Solvable potentials from below for a well with exponential walls

(a) A particle on the line has H = −d²/dx² + V with V = (1/2)e^(−2x) − 2e^(−x) + (1/4)e^x (ħ²/2m = 1). E₀ < E₁ < … are its levels. Bound the first levels from below, each by its own solvable potential, and enclose the spacing E₁ − E₀.
(b) As in (a), with V = 2e^(−2x) − 2e^(−x) + (1/4)e^x.
(c) As in (a), with V = 4e^(−2x) − 2e^(−x) + (1/4)e^x.

Bounds are rounded outwards (lower ones down, upper ones up). Percentages and bounds on E₁ − E₀ come from the rounded numbers as printed.

(a) Put y = e^(−x) > 0, so that y′ = −y and V = y²/2 − 2y + 1/(4y).

By the min–max principle, V ≥ V₀ + C everywhere puts each level at least C above the matching level of V₀. The best V₀ can differ for each n.

Level n = 0. The Morse potential V₀ = 49y²/100 − 21y/10 has levels eₙ = −(1 − n)² for n < 1, and a continuum from 0. Since
  y(V − V₀ − 1/3) = y³/100 + y²/10 − y/3 + 1/4 = (y − 4/3)²(y/100 + 343/2850) + (3/475)(y − 43/18)² ≥ 0
min–max gives E₀ ≥ −1 + 1/3 = −2/3.

Level n = 1. The Morse potential V₀ = 4y²/9 − 22y/9 has levels eₙ = −(4/3 − n)² for n < 4/3, and a continuum from 0. Since
  y(V − V₀ − 2/3) = y³/18 + 4y²/9 − 2y/3 + 1/4 = (4/9)(y − 3/4)² + y³/18 ≥ 0
min–max gives E₁ ≥ −1/9 + 2/3 = 5/9.

Level n = 2. The Morse potential V₀ = 4y²/9 − 34y/9 has levels eₙ = −(7/3 − n)² for n < 7/3, and a continuum from 0. Since
  y(V − V₀ − 4/3) = y³/18 + 16y²/9 − 4y/3 + 1/4 = (16/9)(y − 3/8)² + y³/18 ≥ 0
min–max gives E₂ ≥ −1/9 + 4/3 = 11/9.

Upper bounds. The eigenvalues of H on any two-dimensional subspace, its Ritz values, lie above E₀ and E₁ in turn. Take φ = y e^(−y) and the orthogonal χ = (y − 1)φ. Matrix elements are taken as (g, Hh) = ∫(g′h′ + Vgh). Averaging over the normalized φ², ⟨yⁿ⁺¹⟩/⟨yⁿ⟩ = (n + 2)/2, so ⟨1/y⟩ = 2, ⟨y⟩ = 1, ⟨y²⟩ = 3/2, ⟨y³⟩ = 3 and ⟨y⁴⟩ = 15/2. Then
  (φ, Hφ) = ⟨3y²/2 − 4y + 1 + 1/(4y)⟩ = 9/4 − 4 + 1 + 1/2 = −1/4
  (φ, Hχ) = ⟨3y³/2 − 13y²/2 + 6y − 3/4 − 1/(4y)⟩ = 9/2 − 39/4 + 6 − 3/4 − 1/2 = −1/2
  (χ, Hχ) = ⟨3y⁴/2 − 9y³ + 31y²/2 − 31y/4 + 1/2 + 1/(4y)⟩ = 45/4 − 27 + 93/4 − 31/4 + 1/2 + 1/2 = 3/4
  ‖χ‖² = ⟨y² − 2y + 1⟩ = 3/2 − 2 + 1 = 1/2
The Ritz values solve (E + 1/4)(E − 3/2) = 1/2, so E₀ ≤ −1/2 = −0.5 and E₁ ≤ 7/4 = 1.75.

So −0.67 ≤ E₀ ≤ −0.50 and 0.55 ≤ E₁ ≤ 1.75, which gives 1.05 ≤ E₁ − E₀ ≤ 2.42. Numerically (not certified) the levels are −0.536, 1.510 and 3.570, so the lower bounds −0.67, 0.55 and 1.22 miss by 6.5%, 47% and 115% of the first spacing.

(b) Put y = e^(−x) > 0, so that y′ = −y and V = 2y² − 2y + 1/(4y).

Level n = 0. The Morse potential V₀ = 16y²/9 − 28y/9 has levels eₙ = −(2/3 − n)² for n < 2/3, and a continuum from 0. Since
  y(V − V₀ − 11/10) = 2y³/9 + 10y²/9 − 11y/10 + 1/4 = (y − 9/20)²(2y/9 + 31/360) + (49/40)(y − 61/140)² ≥ 0
min–max gives E₀ ≥ −4/9 + 11/10 = 59/90.

Level n = 1. The Morse potential V₀ = 16y²/9 − 44y/9 has levels eₙ = −(4/3 − n)² for n < 4/3, and a continuum from 0. Since
  y(V − V₀ − 5/3) = 2y³/9 + 26y²/9 − 5y/3 + 1/4 = (25/9)(y − 3/10)² + 2y³/9 + y²/9 ≥ 0
min–max gives E₁ ≥ −1/9 + 5/3 = 14/9.

Level n = 2. The Morse potential V₀ = 16y²/9 − 68y/9 has levels eₙ = −(7/3 − n)² for n < 7/3, and a continuum from 0. Since
  y(V − V₀ − 7/3) = 2y³/9 + 50y²/9 − 7y/3 + 1/4 = (49/9)(y − 3/14)² + 2y³/9 + y²/9 ≥ 0
min–max gives E₂ ≥ −1/9 + 7/3 = 20/9.

Upper bounds. Take φ = y^(3/2) e^(−7y/2) and the orthogonal χ = (y − 3/7)φ. Averaging over the normalized φ², ⟨yⁿ⁺¹⟩/⟨yⁿ⟩ = (n + 3)/7, so ⟨1/y⟩ = 7/2, ⟨y⟩ = 3/7, ⟨y²⟩ = 12/49, ⟨y³⟩ = 60/343 and ⟨y⁴⟩ = 360/2401. Then
  (φ, Hφ) = ⟨57y²/4 − 25y/2 + 9/4 + 1/(4y)⟩ = 171/49 − 75/14 + 9/4 + 7/8 = 493/392
  (φ, Hχ) = ⟨57y³/4 − 619y²/28 + 255y/28 − 5/7 − 3/(28y)⟩ = 855/343 − 1857/343 + 765/196 − 5/7 − 3/8 = −295/2744
  (χ, Hχ) = ⟨57y⁴/4 − 222y³/7 + 2213y²/98 − 1031y/196 + 39/196 + 9/(196y)⟩ = 5130/2401 − 13320/2401 + 13278/2401 − 3093/1372 + 39/196 + 9/56 = 4311/19208
  ‖χ‖² = ⟨y² − 6y/7 + 9/49⟩ = 12/49 − 18/49 + 9/49 = 3/49
The Ritz values solve (E − 493/392)(E − 1437/392) = 87025/460992, so E₀ ≤ 965/392 − √((59/49)² + 87025/460992) < 1.19 and E₁ ≤ 965/392 + √((59/49)² + 87025/460992) < 3.75.

So 0.65 ≤ E₀ ≤ 1.19 and 1.55 ≤ E₁ ≤ 3.75, which gives 0.36 ≤ E₁ − E₀ ≤ 3.10. Numerically (not certified) the levels are 1.070, 3.307 and 5.819, so the lower bounds 0.65, 1.55 and 2.22 miss by 19%, 79% and 161% of the first spacing.

(c) Put y = e^(−x) > 0, so that y′ = −y and V = 4y² − 2y + 1/(4y).

Level n = 0. The Morse potential V₀ = 4y² − 4y has levels eₙ = −(1/2 − n)² for n < 1/2, and a continuum from 0. Since
  y(V − V₀ − 7/5) = 2y² − 7y/5 + 1/4 = 2(y − 7/20)² + 1/200 ≥ 0
min–max gives E₀ ≥ −1/4 + 7/5 = 23/20.

Level n = 1. The Morse potential V₀ = 4y² − 6y has levels eₙ = −(1 − n)² for n < 1, and a continuum from 0. Since
  y(V − V₀ − 2) = 4y² − 2y + 1/4 = 4(y − 1/4)² ≥ 0
min–max gives E₁ ≥ 2.

Level n = 2. The Morse potential V₀ = 4y² − 10y has levels eₙ = −(2 − n)² for n < 2, and a continuum from 0. Since
  y(V − V₀ − 14/5) = 8y² − 14y/5 + 1/4 = 8(y − 7/40)² + 1/200 ≥ 0
min–max gives E₂ ≥ 14/5.

Upper bounds. Take φ = y^(3/2) e^(−5y) and the orthogonal χ = (y − 3/10)φ. Averaging over the normalized φ², ⟨yⁿ⁺¹⟩/⟨yⁿ⟩ = (n + 3)/10, so ⟨1/y⟩ = 5, ⟨y⟩ = 3/10, ⟨y²⟩ = 3/25, ⟨y³⟩ = 3/50 and ⟨y⁴⟩ = 9/250. Then
  (φ, Hφ) = ⟨29y² − 17y + 9/4 + 1/(4y)⟩ = 87/25 − 51/10 + 9/4 + 5/4 = 47/25
  (φ, Hχ) = ⟨29y³ − 307y²/10 + 177y/20 − 17/40 − 3/(40y)⟩ = 87/50 − 921/250 + 531/200 − 17/40 − 3/8 = −89/1000
  (χ, Hχ) = ⟨29y⁴ − 222y³/5 + 1103y²/50 − 353y/100 + 21/400 + 9/(400y)⟩ = 261/250 − 333/125 + 3309/1250 − 1059/1000 + 21/400 + 9/80 = 333/2500
  ‖χ‖² = ⟨y² − 3y/5 + 9/100⟩ = 3/25 − 9/50 + 9/100 = 3/100
The Ritz values solve (E − 47/25)(E − 111/25) = 7921/30000, so E₀ ≤ 79/25 − √((32/25)² + 7921/30000) < 1.79 and E₁ ≤ 79/25 + √((32/25)² + 7921/30000) < 4.54.

So 1.15 ≤ E₀ ≤ 1.79 and 2.00 ≤ E₁ ≤ 4.54, which gives 0.21 ≤ E₁ − E₀ ≤ 3.39. Numerically (not certified) the levels are 1.678, 4.152 and 6.930, so the lower bounds 1.15, 2.00 and 2.80 miss by 21%, 87% and 167% of the first spacing.